Quantum free energy of a quartic–sextic well at T = 1

With ħ and Boltzmann's constant 1, H = p²/2 + V on the whole line, and V = x⁶ + (1/2)x⁴ − x². Bound F = −T ln Z, where Z = tr e^(−H/T).

Bounds are rounded outwards (lower ones down, upper ones up), and the gaps between them come from the printed numbers, unless stated otherwise.

Take a Gaussian state centred at 0 with variances 1/4 in x and 3/2 in p. By Wick, ⟨x⁶⟩ = 15/64, ⟨x⁴⟩ = 3/16 and ⟨x²⟩ = 1/4, so ⟨H⟩ = 3/4 + 15/64 + 3/32 − 1/4 = 53/64. The variances' product is (n + ½)² = 3/8, and that Bose occupation n gives the entropy S = (n + 1)ln(n + 1) − n ln n ≈ 0.3641. Any state has ⟨H⟩ − TS ≥ F (Gibbs–Bogoliubov), so F ≤ 0.4641.

Oscillator states |n⟩ of frequency 7/3 have ⟨H⟩ ≈ 0.196793n³ + 0.432945n² + 1.26944n + 0.585520, whose lowest values are 0.586, 2.485, 6.431, 13.604, 25.185. By Peierls's inequality their Boltzmann factors sum to at most Z, so all those with n ≤ 39 together give F ≤ 0.4436.

From below, V = x² − 22/27 + P with P = (x² + 11/6)(x² − 2/3)² ≥ 0. Dropping P lowers every level, and leaves a harmonic well with floor −22/27 and ω² = 2. The floor plus T ln(2 sinh(ω/2T)), about −0.81481 + 0.42856, gives F ≥ −0.3863.

Golden–Thompson, tr e^(A+B) ≤ tr e^A e^B, puts F above its classical value: Z ≤ √(T/2π) ∫e^(−V/T). The first factor is 0.39894, and interval arithmetic puts the integral at most 2.33902, so F ≥ 0.0692. Keeping ω²x²/2 with the kinetic energy, for ω = 5/3, Mehler's kernel gives Z ≤ √(ω/(2π sinh(ω/T))) ∫exp((κx² − V)/T) with κ = ω²/2 − Tω tanh(ω/2T) ≈ 0.2518. The first factor is 0.32235, and with κ unrounded the integral is at most 2.5769, so F ≥ 0.1855.

Jensen's inequality for paths about their centroid (Feynman–Hibbs) smears V with variance 1/(12T) = 1/12 into x⁶ + (7/4)x⁴ − (7/16)x² − 37/576. The same formula then bounds Z from below, with an integral of at least 1.7169, so F ≤ 0.3785. Binding paths to their centroid with frequency ω = 8/3 (Feynman–Kleinert) cuts the variance to v = (T/ω²)(u coth u − 1) ≈ 0.074877, where u = ω/2T, and adds T ln(sinh u/u) − ω²v/2 ≈ 0.01426. The potential is then about x⁶ + 1.623x⁴ − 0.5231x² − 0.04591. Unrounded, it gives an integral of at least 1.74638, so F ≤ 0.3614.

Another split, picked for its gap in a larger basis, is V = (29/4)x² − 63/8 + P with P = (x² + 7/2)(x² − 3/2)². Now keep P, and let Π project on the harmonic well's lowest states. The levels of ΠHΠ bound F from above. Replacing P by the smaller PΠ(ΠPΠ)⁻¹ΠP (Bazley–Fox) bounds it from below, and changes only finitely many harmonic levels, so the rest sum exactly. Gaps are relative to the estimated mean energy above V's minimum, Δ ≈ 1.06.
states | F ≥ | F ≤ | gap/Δ | time
2 | −0.203 | 0.748 | 90% | <0.01 s
4 | 0.326 | 0.354 | 2.6% | <0.01 s
6 | 0.329 | 0.345 | 1.5% | <0.01 s
8 | 0.3331 | 0.3345 | 0.13% | <0.01 s
12 | 0.33349 | 0.33361 | 0.011% | <0.01 s
16 | 0.333527 | 0.333539 | 0.0011% | <0.01 s
24 | 0.3335297 | 0.3335299 | 1.9×10⁻⁵% | <0.01 s
With 8 states the first levels lie in [0.5029, 0.5037], [2.247, 2.251], [5.10, 5.13], [8.62, 8.67], [12.56, 13.24]. With the first split, 12 states would leave an unrounded gap of 1.5% of Δ.

These are the bounds on F over a range of temperatures, with each simple method's parameters chosen anew.
T | harmonic: F ≥ | classical: F ≥ | Mehler: F ≥ | 24 states | Gaussian: F ≤ | Peierls: F ≤ | Hibbs: F ≤ | Kleinert: F ≤
4 | −4.297 | −2.748 | −2.669 | [−2.579, −2.578] | −2.066 | −2.283 | −2.573 | −2.575
2 | −1.396 | −0.571 | −0.476 | [−0.357, −0.356] | −0.098 | −0.187 | −0.340 | −0.345
1 | −0.387 | 0.069 | 0.185 | [0.333, 0.334] | 0.465 | 0.444 | 0.379 | 0.362
1/2 | −0.080 | 0.167 | 0.302 | [0.488, 0.489] | 0.568 | 0.568 | 0.605 | 0.541
1/4 | −0.012 | 0.103 | 0.259 | [0.502, 0.503] | 0.575 | 0.576 | 1.033 | 0.570